Making a bootstrap see the offset charge of a Cooper-pair box with Josephson energy −0.5 cos φ − 0.5 cos 2φ + 0.5 cos 4φ

An island has H = 4(n − g)² + V in units of e²/2C, with V = −0.5 cos φ − 0.5 cos 2φ + 0.5 cos 4φ and offset charge g = 0.4. The phase has period 2π, and n = −i d/dφ counts Cooper pairs, with no cut-off. Bound the ground energy E₀.

Bounds, including those on the charging energy, ε and the shift, are rounded outwards (lower ones down, upper ones up). Gaps and percentages come from the printed numbers.

The charging energy is 4n² − 3.2n + 0.64. With u = exp(iφ), n − g has the same commutators as n, so squares alone can't prove more than the ground energy at g = 0. But charges are integers, which makes P = n(n − 1) nonnegative.

Subtracting
  2.7n(n − 1)
leaves the charging energy 1.3n² − 0.5n + 0.64, which is at least 0.5919 for all real n. Its offset can only raise the energy, so E₀ ≥ 0.5919 + min ε, where ε is the local energy of any exp F under 1.3n² + V. Take
  F = 0.38 cos φ + 0.05 cos 2φ − 0.02 cos 4φ
  ∂F = −0.38 sin φ − 0.1 sin 2φ + 0.08 sin 4φ
  ε = −0.10452 − 0.0554 cos φ − 0.13574 cos 2φ + 0.08892 cos 3φ + 0.0905 cos 4φ − 0.03952 cos 5φ − 0.0104 cos 6φ + 0.00416 cos 8φ
A sum of squares proves ε ≥ −0.27, so E₀ ≥ 0.3219. On the charge states −1, 0, 1, 2,
  H = [7.84, −0.25, −0.25, 0; −0.25, 0.64, −0.25, −0.25; −0.25, −0.25, 1.44, −0.25; 0, −0.25, −0.25, 10.24],
and the vector (0.04, 1, 0.3, 0.03) gives E₀ ≤ 0.5455.

Level L imposes ⟨O†O⟩ ≥ 0 on products of up to L of V's exponentials, or up to L − 1 and one charge, and ⟨O†PO⟩ ≥ 0 on products of up to L − 1. The duals are checked exactly. The gap is the distance to the best upper bound, relative to the shift E₀(g) − E₀(0) ≈ 0.584.

L | free moments | lower bound without P | with P | gap | seconds
1 | 12 | −0.09 | 0.37 | 0.29 | 0.03
2 | 35 | −0.04358 | 0.53996 | 8.9×10⁻⁴ | 0.09
3 | 59 | −0.04357120 | 0.54047826 | 1.2×10⁻⁷ | 0.3

A trial state with |n| ≤ 30 gives E₀ ≤ 0.54047833. At g = 0, the last bound without P and a similar trial state put E₀(0) in [−0.04357120, −0.04357119], so the shift lies in [0.58404945, 0.58404953]. At level 2 the heaviest term with P is about 3.0 O†PO, with O ≈ 1 − 0.1u, rounded to tenths and without any smaller terms.

kept at level 2 (selected cases) | lower bound | part of the full gain
no P | −0.0436 | 0%
only ⟨P⟩ ≥ 0 | 0.4510 | 84.8%
everything | 0.5399 | 100%

The last optimum without P has ⟨n⟩ = g and ⟨n(n − 1)⟩ = −0.23, which no integer charge allows.

As the offset varies:

g | E₀, from level 2 and a trial state
0.1 | [−0.005103, −0.005066]
0.2 | [0.109579, 0.109668]
0.3 | [0.29669, 0.29699]
0.5 | [0.7118, 0.7154]